Making a bootstrap see the offset charge of a Cooper-pair box with Josephson energy −4 cos φ + 2 cos 2φ − 3 cos 4φ

An island has H = 4(n − g)² + V in units of e²/2C, with V = −4 cos φ + 2 cos 2φ − 3 cos 4φ and offset charge g = 0.1. The phase has period 2π, and n = −i d/dφ counts Cooper pairs, with no cut-off. Bound the ground energy E₀.

Bounds, including those on ε and the shift, are rounded outwards (lower ones down, upper ones up). Gaps and percentages come from the printed numbers.

The charging energy is 4n² − 0.8n + 0.04. With u = exp(iφ), n − g has the same commutators as n, so squares alone can't prove more than the ground energy at g = 0. But charges are integers, which makes P = n(n − 1) nonnegative.

The bound that ignores the offset is min ε, where ε is the local energy of any exp F at g = 0. Take
  F = 0.4 cos φ − 0.07 cos 2φ + 0.04 cos 4φ
  ∂F = −0.4 sin φ + 0.14 sin 2φ − 0.16 sin 4φ
  ε = −0.4104 − 2.176 cos φ + 1.2896 cos 2φ − 0.48 cos 3φ − 0.4008 cos 4φ + 0.256 cos 5φ − 0.0896 cos 6φ + 0.0512 cos 8φ
A sum of squares proves ε ≥ −1.99, so E₀ ≥ −1.99. With more harmonics,
  F = 0.69 cos φ − 0.17 cos 2φ + 0.04 cos 3φ + 0.04 cos 4φ
  ε = −1.2634 − 0.2152 cos φ + 0.1186 cos 2φ + 0.06 cos 3φ + 0.1224 cos 4φ + 0.2784 cos 5φ − 0.1888 cos 6φ + 0.0768 cos 7φ + 0.0512 cos 8φ
Now ε ≥ −1.68, so E₀ ≥ −1.68. On the charge states −2, −1, 0, 1,
  H = [17.64, −2, 1, 0; −2, 4.84, −2, 1; 1, −2, 0.04, −2; 0, 1, −2, 3.24],
and the vector (−0.03, 0.26, 1, 0.39) gives E₀ ≤ −1.269.

Level L imposes ⟨O†O⟩ ≥ 0 on products of up to L of V's exponentials, or up to L − 1 and one charge, and ⟨O†PO⟩ ≥ 0 on products of up to L − 1. The duals are checked exactly. The gap is the distance to the best upper bound, relative to the shift E₀(g) − E₀(0) ≈ 0.0146.

L | free moments | lower bound without P | with P | gap | seconds
1 | 12 | −1.791 | −1.791 | 31 | 0.02
2 | 35 | −1.3553 | −1.3470 | 0.49 | 0.07
3 | 59 | −1.354438 | −1.339835 | 0.0021 | 0.3
4 | 83 | −1.354437642 | −1.339804107 | 8.9×10⁻⁷ | 0.9

A trial state with |n| ≤ 30 gives E₀ ≤ −1.339804094. At g = 0, the last bound without P and a similar trial state put E₀(0) in [−1.354437642, −1.354437641], so the shift lies in [0.014633534, 0.014633548]. At level 2 the heaviest term with P is about 0.43 O†PO, with O ≈ 1 − 0.1u − 0.3u⁻¹ + 0.1u⁻², rounded to tenths and without any smaller terms.

kept at level 3 (selected cases) | lower bound | part of the full gain
no P | −1.35444 | 0%
only ⟨P⟩ ≥ 0 | −1.35444 | 0%
⟨O†PO⟩ with up to one exponential | −1.34634 | 55.5%
everything | −1.33984 | 100%

The last optimum without P has ⟨n⟩ = g and ⟨n(n − 1)⟩ = 0.090, so ⟨P⟩ ≥ 0 by itself doesn't exclude it.

As the offset varies:

g | E₀, from level 3 and a trial state
0.2 | [−1.300009, −1.299969]
0.3 | [−1.247330, −1.247281]
0.4 | [−1.201424, −1.201363]
0.5 | [−1.182973, −1.182926]